A ladder of bounds on the lowest ¹A₁, ³A₁ and ³B₂ levels of LiH₂³⁺ (isosceles triangle with apex angle 90°, R = 2.5 bohr)

Two electrons move in the continuum around fixed nuclei: H(1) and H(2) are each a distance R from Li, at an angle of 90°, where R = 2.5. In atomic units Ĥ = h₁ + h₂ + 1/r₁₂, with h = −∇²/2 − 1/r_H(1) − 3/r_Li − 1/r_H(2). Energies omit the nuclear repulsion, 2·3/2.5 + 1/3.536 ≈ 2.683. The point group is C2v, with H(1) at (0, 1.77, −1.06), Li at (0, 0, 0.71) and H(2) at (0, −1.77, −1.06). In each of the sectors ¹A₁ (totally symmetric), ³A₁ and ³B₂ (transforming like y), the levels are E₀ ≤ E₁ ≤ …, with each multiplet counted once. Enclose E₀.

Bounds are rounded outwards (lower ones and ρ down, upper ones up). Percentage gaps come from the printed numbers.

The simplest bound unites the centres. With the hydrogen-like g_A = −∇²/2 − 5/r_A, h = (1/5)g_H(1) + (3/5)g_Li + (1/5)g_H(2), so dropping the repulsion and filling each g's shells gives at least −25 for singlets (1s²) and −15.625 for triplets (1s 2s). The states of h below −0.59 are counted by the eigenvalues above 1 of its Birman–Schwinger kernel. Expanding that in 1950 Sturmians, with a bound on the rest, shows that eigenvalue number 30 is at most 0.984, so there are only 29: 12×a₁ + 7×b₂ + 7×b₁ + 3×a₂. Gaussian orbitals |i⟩ approximate those, and 7×a₁ + 4×b₂ + 3×b₁ + a₂ more allow for correlation. Bounds on their residuals prove h ≥ Σ eᵢ|i⟩⟨i| − 0.59(1 − P), where P projects on all 44. These are the main ones used below, with their radius about the centre of charge, their mean inverse distance from each kind of centre (which shows where they sit) and their e:

orbital | √⟨r²⟩ | ⟨1/r_H(1)⟩ | ⟨1/r_Li⟩ | e
1a₁ | 0.903 | 0.40 | 3.01 | −5.314
2a₁ | 1.73 | 0.62 | 0.68 | −2.223
1b₂ | 1.90 | 0.60 | 0.64 | −2.080
3a₁ | 2.2 | 0.33 | 0.79 | −1.745
2b₂ | 2.3 | 0.59 | 0.59 | −1.531
4a₁ | 2.5 | 0.58 | 0.60 | −1.405
5a₁ | 2.7 | 0.43 | 0.42 | −1.252
3b₂ | 3.6 | 0.32 | 0.39 | −1.053
4b₂ | 3.8 | 0.35 | 0.32 | −0.830

¹A₁ has 19·20/2 (a₁⊗a₁) + 11·12/2 (b₂⊗b₂) + 10·11/2 (b₁⊗b₁) + 4·5/2 (a₂⊗a₂) = 321 configurations. ³A₁ has 19·18/2 (a₁⊗a₁) + 11·10/2 (b₂⊗b₂) + 10·9/2 (b₁⊗b₁) + 4·3/2 (a₂⊗a₂) = 277 configurations. ³B₂ has 19·11 (a₁⊗b₂) + 10·4 (b₁⊗a₂) = 249 configurations. Without repulsion a configuration has its bare energy, the sum of its e. A state with an electron outside P is only known to lie above −5.314 − 0.59 = −5.904, a ceiling on every bound from these orbitals. Bazley's projection restores part of the repulsion: by Cauchy–Schwarz, 1/r₁₂ is at least the operator that is (Q r₁₂ Q)⁻¹ on a set Q of configurations and 0 elsewhere, so that replacement lowers every level.

Alone in Q, a configuration is lifted by 1/⟨r₁₂⟩, which is less than its true ⟨1/r₁₂⟩, while the others stay at their bare energies. The lowest few are:

sector | configuration | bare | ⟨r₁₂⟩ | bare + 1/⟨r₁₂⟩ | ⟨1/r₁₂⟩
¹A₁ | (1a₁)² | −5.314 − 5.314 = −10.628 | 0.7281 | −9.25 | 1.88
¹A₁ | 1a₁ 2a₁ | −5.314 − 2.223 = −7.537 | 1.980 | −7.03 | 0.673
¹A₁ | 1a₁ 3a₁ | −5.314 − 1.745 = −7.059 | 1.772 | −6.49 | 0.780
¹A₁ | 1a₁ 4a₁ | −5.314 − 1.405 = −6.719 | 2.552 | −6.33 | 0.578
³A₁ | 1a₁ 2a₁ | −5.314 − 2.223 = −7.537 | 2.032 | −7.04 | 0.579
³A₁ | 1a₁ 3a₁ | −5.314 − 1.745 = −7.059 | 1.838 | −6.51 | 0.653
³A₁ | 1a₁ 4a₁ | −5.314 − 1.405 = −6.719 | 2.583 | −6.33 | 0.495
³A₁ | 1a₁ 5a₁ | −5.314 − 1.252 = −6.566 | 2.819 | −6.21 | 0.414
³B₂ | 1a₁ 1b₂ | −5.314 − 2.080 = −7.394 | 2.010 | −6.90 | 0.596
³B₂ | 1a₁ 2b₂ | −5.314 − 1.531 = −6.845 | 2.338 | −6.42 | 0.544
³B₂ | 1a₁ 3b₂ | −5.314 − 1.053 = −6.367 | 3.343 | −6.07 | 0.371
³B₂ | 1a₁ 4b₂ | −5.314 − 0.830 = −6.144 | 3.907 | −5.89 | 0.311

With Q made of all configurations of the lowest orbitals (20 s in all), each sector's first two levels are bounded as follows:

orbitals | size of Q in ¹A₁ | E₀ ≥ | E₁ ≥ | size of Q in ³A₁ | E₀ ≥ | E₁ ≥ | size of Q in ³B₂ | E₀ ≥ | E₁ ≥
1 | 1 | −9.255 | −7.537 | 0 | −7.537 | −7.059 | 0 | −7.394 | −6.845
2 | 3 | −9.239 | −7.059 | 1 | −7.059 | −7.045 | 0 | −7.394 | −6.845
3 | 4 | −9.239 | −7.059 | 1 | −7.059 | −7.045 | 2 | −6.897 | −6.845
4 | 5 | −9.237 | −7.059 | 1 | −7.059 | −7.045 | 2 | −6.897 | −6.845
6 | 10 | −9.219 | −7.017 | 4 | −7.043 | −6.719 | 6 | −6.890 | −6.367
9 | 21 | −9.204 | −6.998 | 12 | −7.029 | −6.507 | 10 | −6.890 | −6.367
13 | 34 | −9.201 | −6.993 | 21 | −7.025 | −6.505 | 21 | −6.881 | −6.361
29 | 140 | −9.190 | −6.989 | 111 | −7.022 | −6.493 | 105 | −6.878 | −6.349
36 | 223 | −9.156 | −6.980 | 187 | −7.016 | −6.480 | 168 | −6.873 | −6.333
44 | 321 | −9.015 | −6.963 | 277 | −7.008 | −6.466 | 249 | −6.866 | −6.322

For a normalized ψ of K symmetrized correlated Gaussians, λ = ⟨Ĥ⟩ is an upper bound and r = (Ĥ − λ)ψ is the residual. If λ < ρ ≤ E₁, then (Ĥ − E₀)(Ĥ − ρ) ≥ 0, which gives Temple's E₀ ≥ λ − ‖r‖²/(ρ − λ). Even with half its kinetic energy, h is certified to stay above −10.9. So with T the electrons' kinetic energy and any s > 0, Ĥ + c ≥ (T + s)/2 for c = 21.8 + s/2. Dividing the product by Ĥ + c discounts the residual's short wavelengths, and gives the weighted bound E₀ ≥ λ − μ(ρ + c)/(ρ − λ) for a certified μ ≥ 2⟨r|(T + s)⁻¹|r⟩. Both norms are rounded up far enough to cover the rounding of λ.

¹A₁ has ρ = −6.963, s = 5 and c = 24.3:

K | λ | ‖r‖² | μ | Temple's bound | weighted bound | seconds
2 | −8.692 | 35.9 | 0.395 | −29.5 | −12.653 | 0.07
4 | −8.839 | 23.0 | 0.107 | −21.1 | −9.828 | 0.1
8 | −8.878 | 12.3 | 0.0155 | −15.31 | −9.019 | 0.3
16 | −8.8845 | 5.04 | 0.00194 | −11.51 | −8.9021 | 0.6
32 | −8.88536 | 1.68 | 0.000156 | −9.760 | −8.88677 | 1.4
64 | −8.8854249 | 0.549 | 9.82×10⁻⁶ | −9.172 | −8.8855135 | 4.0
128 | −8.88542832 | 0.366 | 9.34×10⁻⁷ | −9.076 | −8.88543675 | 13

In the last row ρ − λ = 1.92242832, so the weighted bound subtracts 9.34×10⁻⁷·17.337/1.92242832 ≤ 0.00000843.

³A₁ has ρ = −6.466, s = 5 and c = 24.3:

K | λ | ‖r‖² | μ | Temple's bound | weighted bound | seconds
4 | −6.931 | 17.1 | 0.0892 | −43.8 | −10.353 | 0.1
8 | −6.966 | 7.70 | 0.0280 | −22.4 | −7.965 | 0.3
16 | −6.984 | 5.75 | 0.00787 | −18.1 | −7.255 | 0.6
32 | −6.9883 | 2.74 | 0.00103 | −12.24 | −7.0235 | 1.3
64 | −6.98882 | 0.984 | 9.64×10⁻⁵ | −8.88 | −6.99211 | 3.9
128 | −6.988864 | 0.414 | 1.16×10⁻⁵ | −7.781 | −6.989260 | 12
256 | −6.9888686 | 0.288 | 2.16×10⁻⁶ | −7.540 | −6.9889423 | 45

In the last row ρ − λ = 0.5228686, so the weighted bound subtracts 2.16×10⁻⁶·17.834/0.5228686 ≤ 0.0000737.

³B₂ has ρ = −6.322, s = 5 and c = 24.3:

K | λ | ‖r‖² | μ | Temple's bound | weighted bound | seconds
4 | −6.776 | 16.7 | 0.101 | −43.6 | −10.776 | 0.1
8 | −6.826 | 11.1 | 0.0340 | −28.9 | −8.039 | 0.2
16 | −6.843 | 4.45 | 0.00644 | −15.39 | −7.066 | 0.5
32 | −6.8459 | 2.06 | 0.000754 | −10.78 | −6.8718 | 1.5
64 | −6.84626 | 0.794 | 6.72×10⁻⁵ | −8.37 | −6.84857 | 3.9
128 | −6.846292 | 0.387 | 8.33×10⁻⁶ | −7.585 | −6.846578 | 12
256 | −6.8462951 | 0.290 | 2.01×10⁻⁶ | −7.400 | −6.8463641 | 45

In the last row ρ − λ = 0.5242951, so the weighted bound subtracts 2.01×10⁻⁶·17.978/0.5242951 ≤ 0.0000690.

Here are the lower bounds together. In brackets is each one's gap to the best upper bound, relative to the ionization energy (the ion's ground energy, from a separate trial function, less this level's upper bound: −5.301 + 8.885 = 3.584 for ¹A₁, −5.301 + 6.988 = 1.687 for ³A₁, −5.301 + 6.846 = 1.545 for ³B₂).

method | ¹A₁ | ³A₁ | ³B₂
united centres | −25 (450%) | −15.625 (512%) | −15.625 (568%)
bare | −10.628 (49%) | −7.537 (32%) | −7.394 (35%)
Bazley, one configuration | −9.255 (10%) | −7.059 (4.2%) | −6.897 (3.3%)
Bazley, 44 orbitals | −9.015 (3.6%) | −7.008 (1.1%) | −6.866 (1.3%)
Temple | −9.076 (5.3%) | −7.540 (33%) | −7.400 (36%)
weighted | −8.88543675 (0.00024%) | −6.9889423 (0.0044%) | −6.8463641 (0.0045%)
E₀ ∈ | [−8.88543675, −8.88542832] | [−6.9889423, −6.9888686] | [−6.8463641, −6.8462951]

³A₁ − ¹A₁ is in [1.89648602, 1.89656815], and the first row whose bound on ³A₁ proves that order is "bare". ³B₂ − ¹A₁ is in [2.03906422, 2.03914165], and the first row whose bound on ³B₂ proves that order is "bare". Adding at least 2.682 for the centres puts ¹A₁ above −6.204, at least 1.018 above separated ground-state Li⁺ + H⁺ + H⁺ (at most −(3 − 5/16)² ≤ −7.222, by a screened 1s² trial function). Adding at least 2.682 for the centres puts ³A₁ above −4.307, at least 0.693 above separated ground-state Li²⁺ + H + H⁺ (−9/2 − 1/2 = −5). The lowest triplet is ³A₁, as the same methods give ³B₂ ≥ −6.8463641, ³B₁ ≥ −6.553 and ³A₂ ≥ −6.104. The last trial functions have these means, which are not bounds (Σ runs over the electrons, and equivalent centres are averaged):

state | kinetic energy | r₁₂ | 1/r₁₂ | Σ1/r_H(1) | Σ1/r_Li
¹A₁ | 7.262 | 0.865 | 1.564 | 0.806 | 5.367
³A₁ | 5.284 | 2.33 | 0.492 | 1.062 | 3.546
³B₂ | 5.288 | 2.41 | 0.478 | 1.083 | 3.482